Ground state of 8 logarithmic charges on the interval (0, 1) beside 2 fixed charges

8 classical unit charges move on the interval (0, 1), with the pair energy −ln|x − x′|. Each also has the energy U(x) = −2 ln|x| − 5 ln|x − 1|, from a charge 2 fixed at 0 and a charge 5 fixed at 1. Find the lowest energy E₀, and how close small clusters come to it from below.

Bounds are rounded outwards (lower ones down, upper ones up). Gaps come from the printed bounds.

With the order fixed, every term is convex, so the energy lies above its tangent plane and a stationary point is that sector's minimum. Following Stieltjes, let y = Π(x − x_i). The force on x_i from the other mobile charges is y″/(2y′), and must equal U′ = −2/x − 5/(x − 1). So (x² − x)y″ + (14x − 4)y′ vanishes at all 8 zeros of y, and is a multiple of y. The leading power fixes the factor as 168.

The operator acts as x ↦ 14x − 4, x² ↦ 30x² − 10x, x³ ↦ 48x³ − 18x², x⁴ ↦ 68x⁴ − 28x³, x⁵ ↦ 90x⁵ − 40x⁴, x⁶ ↦ 114x⁶ − 54x⁵, x⁷ ↦ 140x⁷ − 70x⁶, x⁸ ↦ 168x⁸ − 88x⁷. Matching powers from the top, each coefficient is the one before times −22/7, −35/27, −9/13, −2/5, −7/30, −3/23, −5/77, −1/42, so y is proportional to the shifted Jacobi polynomial 282555x⁸ − 888030x⁷ + 1151150x⁶ − 796950x⁵ + 318780x⁴ − 74382x³ + 9702x² − 630x + 15, with zeros at 0.053, 0.121, 0.209, 0.313, 0.429, 0.55, 0.673, 0.794.

The energy needs only symmetric functions. The discriminant Π(x_i − x_j)² is 2¹⁴·3⁻²⁸·5⁻⁵·7⁻⁷·13⁻⁹·17⁷·23⁻⁹, while |y(0)| = 3⁻²·7⁻¹·13⁻¹·23⁻¹ and |y(1)| = 2·3⁻³·7⁻¹·17·23⁻¹. So
E₀ = −12 ln 2 + 33 ln 3 + 2.5 ln 5 + 10.5 ln 7 + 6.5 ln 13 − 8.5 ln 17 + 11.5 ln 23,
which lies between 81.040131 and 81.040132.

Cluster bounds, for comparison. Averaging over all subsets of m charges, E is 56/(m(m − 1)) times the mean energy of a subset in the weaker field tU, with t = (m − 1)/7. The same equation gives a subset's minimum. The last column is the gap per pair, relative to the unit coupling.
m | t | polynomial | best positions | minimum | factor | lower bound | gap
2 | 1/7 | 294x² − 231x + 22 | 0.111, 0.675 | 2.19991 | 28 | 61.597 | 69%
3 | 2/7 | 9604x³ − 11319x² + 3465x − 220 | 0.086, 0.369, 0.724 | 7.52888 | 28/3 | 70.269 | 38%
4 | 3/7 | 36015x⁴ − 56595x³ + 28665x² − 5187x + 247 | 0.073, 0.252, 0.496, 0.75 | 15.94490 | 14/3 | 74.409 | 24%
5 | 4/7 | 18353244x⁵ − 36051015x⁴ + 25407382x³ − 7777770x² + 982905x − 37444 | 0.065, 0.194, 0.37, 0.569, 0.767 | 27.48408 | 14/5 | 76.955 | 15%
6 | 5/7 | … | 0.06, 0.16, 0.294, 0.45, 0.616, 0.778 | 42.16978 | 28/15 | 78.716 | 8.3%
7 | 6/7 | … | 0.056, 0.137, 0.244, 0.37, 0.507, 0.649, 0.787 | 60.01796 | 4/3 | 80.023 | 3.6%